Ising model on the strained honeycomb lattice, with J₁, J₂, J₄, W and h

The infinite strained honeycomb lattice has sites (0,0), (0,2), repeated with periods (1,3) and (−1,3), with metric R² = 4x² + y². Each site has a spin σ = ±1, and H = Σ J σᵢσⱼ + Σ W σᵢσⱼσₖ − Σ h σᵢ, counting each pair once, with couplings labelled by symmetry class. W acts on every image of the triangle (1,−1), (0,0), (2,0) (1 per site).

class | R² | example | pairs per site
1 | 4 | (0,0) to (0,2) | 1/2
2 | 5 | (1,−1) to (0,0) | 1
4 | 16 | (0,0) to (2,0) | 1

Bound the ground-state energy per site, E₀, for (J₁, J₂, J₄, W, h) = (5, 1, 2, −1, 1), (−4, 2, 1, 1, 1) and (−20, 8, −4, 2, 7).

With spatial averages M = ⟨σ⟩, C = ⟨σᵢσⱼ⟩ and T = ⟨σᵢσⱼσₖ⟩, the energy per site is E = (1/2)J₁C₁ + J₂C₂ + J₄C₄ + WT − hM. An inequality that holds in every state of a small cluster can be averaged over all the cluster's symmetry images. That makes it a linear constraint on these moments in any configuration, periodic or not. Below, a, b, c, … are the values on a cluster's sites, in order, and brackets give the classes of their pairs. Each step adds a constraint that the last optimum violates, and minimizes E again. The steps were picked from a wider search, with the final certificate known.

For (5, 1, 2, −1, 1), E = −M + (5/2)C₁ + C₂ + 2C₄ − T. Term by term, E ≥ −15/2 at the moments (M, C₁, C₂, C₄, T) = (1, −1, −1, −1, 1).
On the pair a (0,0), b (2,0) [in class 4], L₁ = ⟨(1−a)(1−b)⟩ = 1 − 2M + C₄ ≥ 0. It was −2 at the last optimum; now linear programming gives E ≥ −13/2 at (0, −1, −1, −1, 1).
On the triangle a (1,−1), b (0,0), c (2,0) [ab, ac in class 2; bc in 4], ⟨(a+b+c)²⟩ = 3 + 4C₂ + 2C₄ ≥ 1, as the sum is odd, so L₂ = 1 + 2C₂ + C₄ ≥ 0. It was −2; now E ≥ −11/2 at (0, −1, 0, −1, 1).
On (1,−1), (0,0), (2,0) [ab, ac in 2; bc in 4; abc in T], L₃ = ⟨(1−a)(1−b)(1−c)⟩ = 1 − 3M + 2C₂ + C₄ − T ≥ 0. It was −1; now E ≥ −31/6 at (−1/3, −1, 0, −1, 1).
On (0,0), (0,2) [in class 1], L₄ = ⟨(1+a)(1+b)⟩ = 1 + 2M + C₁ ≥ 0. It was −2/3; now E ≥ −5 at (0, −1, 1/2, −1, 1).
On the sites of L₂, (b+c−a)² ≥ 1 gives L₅ = 1 − 2C₂ + C₄ ≥ 0. It was −1; now E ≥ −9/2 at (0, −1, 0, −1, 0).
The certificate is E + 9/2 = L₃ + L₄ + (1/2)L₅ + (3/2)(1 + C₁) + (1/2)(1 + C₄), in which no term is negative. From above, a search of periodic cells suggests σ = −1 only where x + y ≡ 0 mod 4 (4-site cell). Per cell 2 of 2, 2 of 4 and 4 of 4 pairs are antiparallel, which matches the optimum, so E₀ = −9/2.
Relative to the ordering energy (a uniformly random configuration’s energy minus this one’s), 9/2, the gap went 67%, 44%, 22%, 15%, 11%, 0, and dropping one constraint reopens it to 22% (L₃), 15% (L₄) or 11% (L₅). For general couplings the multipliers are −W on L₃, (−3W − h)/2 on L₄, (−J₂ − 2W)/2 on L₅, (J₁ + 3W + h)/2 on (1 + C₁) and (J₂ + 2J₄ + 4W)/2 on (1 + C₄). Varying J₄ alone, the proof holds for J₄ ≥ 3/2.

For (−4, 2, 1, 1, 1), E = −M − 2C₁ + 2C₂ + C₄ + T. With L₁ to L₅, E ≥ −13/3 at (1/3, 1, −1, 1, −1).
The certificate is E + 13/3 = (2/3)L₂ + (1/3)L₃ + 2(1 − C₁) + (4/3)(1 + T). Take σ = −1 only where x ≡ 0 mod 3 (6-site cell). Per cell 0 of 3, 4 of 6 and 4 of 6 pairs are antiparallel, and the moments are (1/3, 1, −1/3, −1/3, −1), so E₀ = −13/3.
Relative to the ordering energy, 13/3, dropping one constraint reopens the gap to 31% (L₂) or 15% (L₃). The simpler choice of σ = −1 only where x ≡ 0 mod 2 (4-site cell) has moments (0, 1, −1, 1, 0), so the certificate's nonzero term is 1 + T = 1, and it lies (4/3)·1 = 4/3 above the lower bound.

For (−20, 8, −4, 2, 7), E = −7M − 10C₁ + 8C₂ − 4C₄ + 2T. With L₁ to L₅, E ≥ −79/3 at (1/3, 1, −1, 1, −1).
On (1,−1), (0,0) [in class 2], L₆ = ⟨(1−a)(1−b)⟩ = 1 − 2M + C₂ ≥ 0. It was −2/3; now E ≥ −24 at (0, 1, −1, 1, −1).
On (1,−1), (0,0), (2,0) [bc in class 4; abc in T], ⟨(1−a)(1−b)(1+c) + (1−a)(1+b)(1−c)⟩ = 2 − 2M − 2C₄ + 2T, so L₇ = 1 − M − C₄ + T ≥ 0. It was −1; now E ≥ −22 at (0, 1, −1, 1, 0).
The certificate is E + 22 = (5/2)L₆ + 2L₇ + 10(1 − C₁) + (11/2)(1 + C₂) + 2(1 − C₄). Take σ = −1 only where x ≡ 0 mod 2 (4-site cell). Per cell 0 of 2, 4 of 4 and 0 of 4 pairs are antiparallel, which matches the optimum, so E₀ = −22.
Relative to the ordering energy, 22, the gap went 20%, 9.1%, 0, and dropping one constraint reopens it to 9.1% (L₇). Dropping just L₆ costs nothing. For general couplings the multipliers are (h − W)/2 on L₆, W on L₇, −J₁/2 on (1 − C₁), (2J₂ + W − h)/2 on (1 + C₂) and −J₄ − W on (1 − C₄). Varying h alone, the proof holds for 2 ≤ h ≤ 18. Above 18 the structure is beaten by σ = +1 everywhere, with moments (1, 1, 1, 1, 1).

The searches whose results were kept took 0.5 s.